Proving the ground-state spin of a square of two-orbital ions with 11 electrons as the hopping varies

The cluster has eight orbitals and 11 electrons, with model parameters in eV:
- ions A, B, C and D: orbitals a and b at ε = 0, with b raised by 0.5; U = 2.5, J = 0.5
Each atom has Σ εᵢnᵢ + U Σ nᵢ↑nᵢ↓, plus Kanamori's (U − 5J/2)nᵢnⱼ − 2J Sᵢ·Sⱼ + J(c†ᵢ↑c†ᵢ↓cⱼ↓cⱼ↑ + h.c.) for each pair of its orbitals. The hopping −t Σσ (c†ᵢσ cⱼσ + h.c.) has t = 1.4 for A(a)–B(a), B(a)–C(a), C(a)–D(a) and A(a)–D(a).

Let H(λ) be this Hamiltonian with every hopping multiplied by λ. E(S) is the finite model's lowest energy with 11 electrons and total spin S. Which spin is lowest at each point of 0.2 ≤ λ ≤ 0.8?

Lower bounds are rounded down (after a tiny safety margin that can shift even round values), intervals where the spin is proved are rounded inwards, and those that contain a crossing outwards. Percentages come from the printed intervals.

Values on a grid prove nothing in between, but each E is a minimum of functions linear in λ, and so is concave. It therefore lies above the chord through any two lower bounds, between their points, and below the straight line ⟨H(λ)⟩ of any one trial state, whose slope is that state's hopping energy per unit λ. The lower bounds below come from verified Cholesky factorizations (the numbers of multiplets are 1008 for S = 1/2 and 56 for S = 5/2; 1.8 s in all), and the lines from the lowest state at each point, rounded upwards.

λ | E(1/2) ≥ | line above E(1/2) | E(5/2) ≥ | line above E(5/2) | other spins ≥
0.2 | 17.5356 | 18.0325 − 2.4841λ | 17.4399 | 18.0001 − 2.7999λ | 17.4884
0.5 | 16.6042 | 19.0292 − 4.8498λ | 16.5999 | 18.0001 − 2.7999λ | 16.6201
0.65 | 15.8594 | 19.1505 − 5.0631λ | 16.1799 | 18.0001 − 2.7999λ | 15.8790
0.8 | 15.0891 | 19.2474 − 5.1977λ | 15.7599 | 18.0001 − 2.7999λ | 15.1099

The lines above E(1/2) from λ = 0.65 and 0.8 meet at λ ≈ 0.71991, at a height of 15.5055. The nearest rival chord, under the other spins, is at 15.5205 there and clears both ends too, so S = 1/2 on that whole interval. Between λ = 0.65 and 0.5, the chord under E(5/2) minus the line 19.1505 − 5.0631λ above E(1/2) goes from 0.320415 to −0.01905, which gives S = 1/2 from 0.65 down to 0.509. The points were chosen one at a time, each near the middle of a long stretch that was still open. Using every interval's chords and the lines from its two ends, they decide this much:

point added | proved | share of the range left open
0.2 and 0.8 | S = 5/2 on (0.2, 0.241); S = 1/2 on (0.784, 0.8) | 91%
0.5 | S = 5/2 on (0.2, 0.501); S = 1/2 on (0.503, 0.585) and (0.674, 0.8) | 15%
0.65 | S = 5/2 on (0.2, 0.50187); S = 1/2 on (0.50215, 0.8) | 0.047%

The sextet and the doublet cross somewhere in 0.50187 ≤ λ ≤ 0.50215. At λ = 0.5 their lines' slopes are −2.7999 and −4.8498, so raising λ favours the doublet.